Ground-space overlaps and the gap of a spin-1 chain with dilute antiferromagnetic order

On an infinite chain with the spin-1 states |+⟩, |0⟩, |−⟩, Ω has amplitudes ⋯A(s₁)A(s₂)⋯, where
A(+) = [[0,−1], [0,0]]
A(0) = [[1,0], [0,1]]
A(−) = [[0,0], [−1,0]]
In H = Σhᵢ, each h projects 2 adjacent sites on the kernel of their density matrix in Ω. Bound the bulk gap Δ.

All bounds are rounded outwards (lower ones down, upper ones up). Percentages come from the printed bounds.

The entries of A(s₁)A(s₂) give the 2-site states that occur in Ω:
(1,1): |+−⟩ + |00⟩
(1,2): −|+0⟩ − |0+⟩
(2,1): −|0−⟩ − |−0⟩
(2,2): |00⟩ + |−+⟩
They span 4 of 9 dimensions. Products of length 2 span all 2×2 matrices and 3 sites have exactly 4 zero-energy states. So on any longer stretch those differ only by their end indices, and Ω is the infinite chain's only one.

Lower bounds. Let εₘ be the least nonzero level of m consecutive terms with open ends. Terms more than 1 apart commute, so their products are ≥ 0, and ‖h‖ ≤ 1. Squaring the block and adding its translates, as Knabe did, then gives Δ ≥ (mεₘ − 1)/(m − 1). Gosset and Mozgunov's weights j(m + 1 − j) on the terms give (28/27)(ε₆ − 3/28) at m = 6. A semidefinite program also finds a γ for which H² − γH splits into positive m-term pieces and positive distant products, so Δ ≥ γ.
m | largest matrix | εₘ ≥ | Knabe | Gosset–Mozgunov | unknowns in the program | γ | seconds
2 | 7 | 1/2 | none | none | 5 | none | 0.02
3 | 19 | 0.3582 | 0.0373 | 0.0808 | 59 | 0.145 | 0.07
4 | 51 | 0.2979 | 0.0638 | 0.116 | 525 | 0.177 | 0.3
5 | 141 | 0.2660 | 0.0825 | 0.134 | 4407 | 0.1856 | 16
6 | 393 | 0.2467 | 0.0960 | 0.144 | – | not run | 0.4

The transfer map E(X) = ΣA(s)XA(s)ᵀ is [[1,1], [1,1]] on X₁₁,X₂₂ and 1 on X₁₂ (likewise transposed). From x(x − 1)²(x − 2) = 0 its top eigenvalue is λ = 2, with left eigenvector L = diag(1, 1) and right R = diag(1, 1). The next in modulus is 1, so the correlation length is 1.44.

Inner products of n-site ground states are entries of Eⁿ, here block by block:
E²: [[2,2], [2,2]]; 1
E³: [[4,4], [4,4]]; 1
E⁴: [[8,8], [8,8]]; 1
E⁵: [[16,16], [16,16]]; 1
They fix δ = ‖G_XY G_YZ − G_XYZ‖, where G projects on the zero-energy states of adjacent stretches X, Y, Z. Following Fannes, Nachtergaele and Werner, cover the chain by blocks XY of m terms, s = |X| = |Z| sites apart. Each is at least εₘ(1 − G), and those projectors add up to an operator with gap at least 1 − 2δ. Averaging over the s placements gives Δ ≥ (s/m)εₘ(1 − 2δ):
2+1+2 sites: δ² = 1/4, δ ≤ 0.5, no bound
2+2+2 sites: δ² = 1/16, δ ≤ 0.25, Δ ≥ (2/3)·0.3582·0.5 ≥ 0.119
3+2+3 sites: δ² = 1/16, δ ≤ 0.25, Δ ≥ (3/4)·0.2979·0.5 ≥ 0.111
3+3+3 sites: δ² = 1/64, δ ≤ 0.125, Δ ≥ (3/5)·0.2660·0.75 ≥ 0.119
4+3+4 sites: δ ≤ 0.126, Δ ≥ (4/6)·0.2467·0.748 ≥ 0.123
Nachtergaele's martingale method instead sorts an excitation by the leftmost site Z at which it leaves the ground space. If YZ has n sites and m terms, X is infinite and δ√n < 1, then Δ ≥ εₘ(1 − δ√n)²/m:
∞+2+1 sites: δ ≤ 0.251, δ√3 ≤ 0.435, Δ ≥ 1/2·0.565²/2 ≥ 0.0798
∞+3+1 sites: δ ≤ 0.126, δ√4 ≤ 0.252, Δ ≥ 0.3582·0.748²/3 ≥ 0.0668
∞+4+1 sites: δ ≤ 0.0626, δ√5 ≤ 0.14, Δ ≥ 0.2979·0.86²/4 ≥ 0.0550
∞+5+1 sites: δ ≤ 0.0313, δ√6 ≤ 0.077, Δ ≥ 0.2660·0.923²/5 ≥ 0.0453
∞+6+1 sites: δ ≤ 0.0157, δ√7 ≤ 0.042, Δ ≥ 0.2467·0.958²/6 ≥ 0.0377

One site has density matrix [[1,0,0], [0,2,0], [0,0,1]]/4. A single mode Σₓe^(ikx)(Oₓ − ⟨O⟩)Ω is orthogonal to Ω, so Δ is at most its energy f/S, where f and S are the Fourier sums over all x of ⟨O₀†HOₓ⟩ and of the connected Cₓ = ⟨O₀†Oₓ⟩. Leaving out each O that repeats a bound:
O | ⟨O⟩ | C₀, C₁, C₂ | f | k | S | Δ ≤
Sᶻ | 0 | 1/2, −1/4, 0 | 5/12 − (5/12) cos k | π | 1 | 5/6
|+⟩⟨+| | 1/4 | 3/16, −1/16, 0 | 5/24 − (1/8) cos k | π | 5/16 | 16/15
|+⟩⟨0| | 0 | 1/2, 1/8, 1/16 | 7/12 + (1/12) cos k | 0 | 1 | 2/3
|+⟩⟨−| | 0 | 1/4, 0, 0 | 3/8 − (1/8) cos k | 0 | 1/4 | 1
|0⟩⟨+| | 0 | 1/4, 1/8, 1/16 | 5/24 + (1/12) cos k | 0 | 3/4 | 7/18
|0⟩⟨0| | 1/2 | 1/4, 0, 0 | 5/12 − (1/12) cos k | 0 | 1/4 | 4/3
Optimizing a plane wave of one tensor that replaces the A's on 1, 2, 3, 4, 5 sites (8, 24, 72, 216, 648 parameters, 2 s) gives Δ ≤ 0.1935, 0.1890, 0.1885, 0.1885, 0.1884 at k = 0.

So 0.1856 ≤ Δ ≤ 0.1884, a width of 1.5% of the upper bound. Overlapping blocks reach 65% of the upper bound, and the martingale method 42%.